Necessary and sufficient conditions for the finite-range well 1/√r + 1 to bind

In the continuum in three dimensions, H = −∇² − g v(r) (ħ = 1, mass ½), with v(r) = 1/√r + 1 for r < 1 and v = 0 beyond. For angular momenta ℓ = 0, 1, 2, 4, 5, 7 and 8, bound the coupling at which the first bound state appears.

Bounds and their coefficients are rounded outwards (lower bounds down, sufficient couplings up). The table of lower bounds and the errors come from the printed numbers.

With t = ln r and λ = ℓ + ½, a sector binds exactly when some w(t), which stands for √r times the radial function, has ∫(w′² + λ²w²) dt < g∫q w² dt, where q = r²v. Hölder's inequality and the sharp Sobolev inequality on the line then require g^p I(p) ≥ C(2λ)^(2p−1), with I(p) = ∫q^p dt and C = p^p Γ(p)²/((p − 1)^(p−1) Γ(2p)) (Glaser–Martin–Grosse–Thirring). p = 1 is Bargmann's condition.

I(1) = ∫₀¹ [√r + r] dr = 2/3 + 1/2 = 7/6 ≈ 1.16667, so g ≥ 12λ/7
I(5/4) ≈ 1.10544, so g ≥ 2.3797λ^(6/5)
I(3/2) ≈ 1.09249, so g ≥ 2.4075λ^(4/3)
I(2) = ∫₀¹ [r² + 2r^(5/2) + r³] dr = 1/3 + 4/7 + 1/4 = 97/84 ≈ 1.15476, so g ≥ 2.1490λ^(3/2)
I(3) = ∫₀¹ [r^(7/2) + 3r⁴ + 3r^(9/2) + r⁵] dr = 2/9 + 3/5 + 6/11 + 1/6 = 1519/990 ≈ 1.53434, so g ≥ 1.6741λ^(5/3)
I(4) = ∫₀¹ [r⁵ + 4r^(11/2) + 6r⁶ + 4r^(13/2) + r⁷] dr = 1/6 + 8/13 + 6/7 + 8/15 + 1/8 = 8363/3640 ≈ 2.29753, so g ≥ 1.3937λ^(7/4)
I(6) = ∫₀¹ [r⁸ + 6r^(17/2) + 15r⁹ + 20r^(19/2) + 15r¹⁰ + 6r^(21/2) + r¹¹] dr = 1/9 + 12/19 + 3/2 + 40/21 + 15/11 + 12/23 + 1/12 = 7408897/1211364 ≈ 6.11616, so g ≥ 1.1032λ^(11/6)
p → ∞ is Hardy's bound. q peaks at r = 1, and q ≤ 2 gives g ≥ λ²/2.

The resulting lower bounds on g are:
ℓ | p = 1 | 5/4 | 3/2 | 2 | 3 | 4 | 6 | ∞
0 | 0.857 | 1.035 | 0.955 | 0.759 | 0.527 | 0.414 | 0.309 | 0.125
1 | 2.57 | 3.87 | 4.13 | 3.94 | 3.29 | 2.83 | 2.32 | 1.12
2 | 4.28 | 7.14 | 8.16 | 8.49 | 7.70 | 6.92 | 5.91 | 3.12
4 | 7.71 | 14.4 | 17.8 | 20.5 | 20.5 | 19.3 | 17.3 | 10.1
5 | 9.42 | 18.4 | 23.3 | 27.7 | 28.6 | 27.5 | 25.1 | 15.1
7 | 12.8 | 26.7 | 35.3 | 44.1 | 48.1 | 47.3 | 44.3 | 28.1
8 | 14.5 | 31.0 | 41.7 | 53.2 | 59.2 | 58.9 | 55.7 | 36.1

As v never rises, the s wave also needs √g ∫√v dr ≥ π/2 (Calogero–Cohn), and ∫√v dr ≈ 1.68063 gives g ≥ 0.87. Martin's s-wave condition is g² ∫v dr ∫r²v dr ≥ 1. Here ∫v dr = 2 + 1 = 3 and ∫r²v dr = 2/5 + 1/3 = 11/15 ≈ 0.733333, so g ≥ 0.67.

Any trial w gives a sufficient coupling, the left side's integral over the right's. Calogero's has a kink at r = R, and the Sobolev optimizers are smooth.
ℓ = 0: √min(r/R, R/r) with R = 0.72 gives 1/0.83690, or 1.20. √sech(ln(r/0.63)) gives (3π/8)/1.04554, or 1.127.
ℓ = 1: min(r/R, R/r)^(3/2) with R = 0.78 gives 3/0.55150, or 5.44. √sech(3 ln(r/0.73)) gives (9π/8)/0.773154, or 4.572.
ℓ = 2: min(r/R, R/r)^(5/2) with R = 0.81 gives 5/0.41702, or 11.99. sech(5 ln(r/0.75)/2) gives (20/3)/0.701923, or 9.50.
ℓ = 4: min(r/R, R/r)^(9/2) with R = 0.86 gives 9/0.28411, or 31.7. sech(9 ln(r/0.81)/2) gives 12/0.509566, or 23.55.
ℓ = 5: min(r/R, R/r)^(11/2) with R = 0.87 gives 11/0.24590, or 44.8. sech²(11 ln(r/0.8)/4) gives (88/5)/0.544345, or 32.34.
ℓ = 7: min(r/R, R/r)^(15/2) with R = 0.89 gives 15/0.19431, or 77.2. sech²(15 ln(r/0.83)/4) gives 24/0.447764, or 53.60.
ℓ = 8: min(r/R, R/r)^(17/2) with R = 0.9 gives 17/0.17599, or 96.6. sech²(17 ln(r/0.84)/4) gives (136/5)/0.411441, or 66.2.

A validated node count gives the true thresholds, and relative errors are measured from the middle of its interval. The table has them for the better upper bound and for the best finite p above. Its last columns share out the latter's loss, unless that is negligible, between the two inequalities, in the true state (uncertified).
ℓ | between | upper bound's error | p | its error | Hölder's share | Sobolev's
0 | 1.0936 and 1.0937 | 3.0% | 5/4 | 5.4% | 90% | 10%
1 | 4.5048 and 4.5049 | 1.5% | 3/2 | 8.3% | 86% | 14%
2 | 9.352 and 9.353 | 1.6% | 2 | 9.2% | 88% | 12%
4 | 22.981 and 22.982 | 2.5% | 3 | 11% | 85% | 15%
5 | 31.669 and 31.670 | 2.1% | 3 | 9.7% | 86% | 14%
7 | 52.657 and 52.658 | 1.8% | 3 | 8.7% | 85% | 15%
8 | 64.92 and 64.93 | 2.0% | 3 | 8.8% | 84% | 16%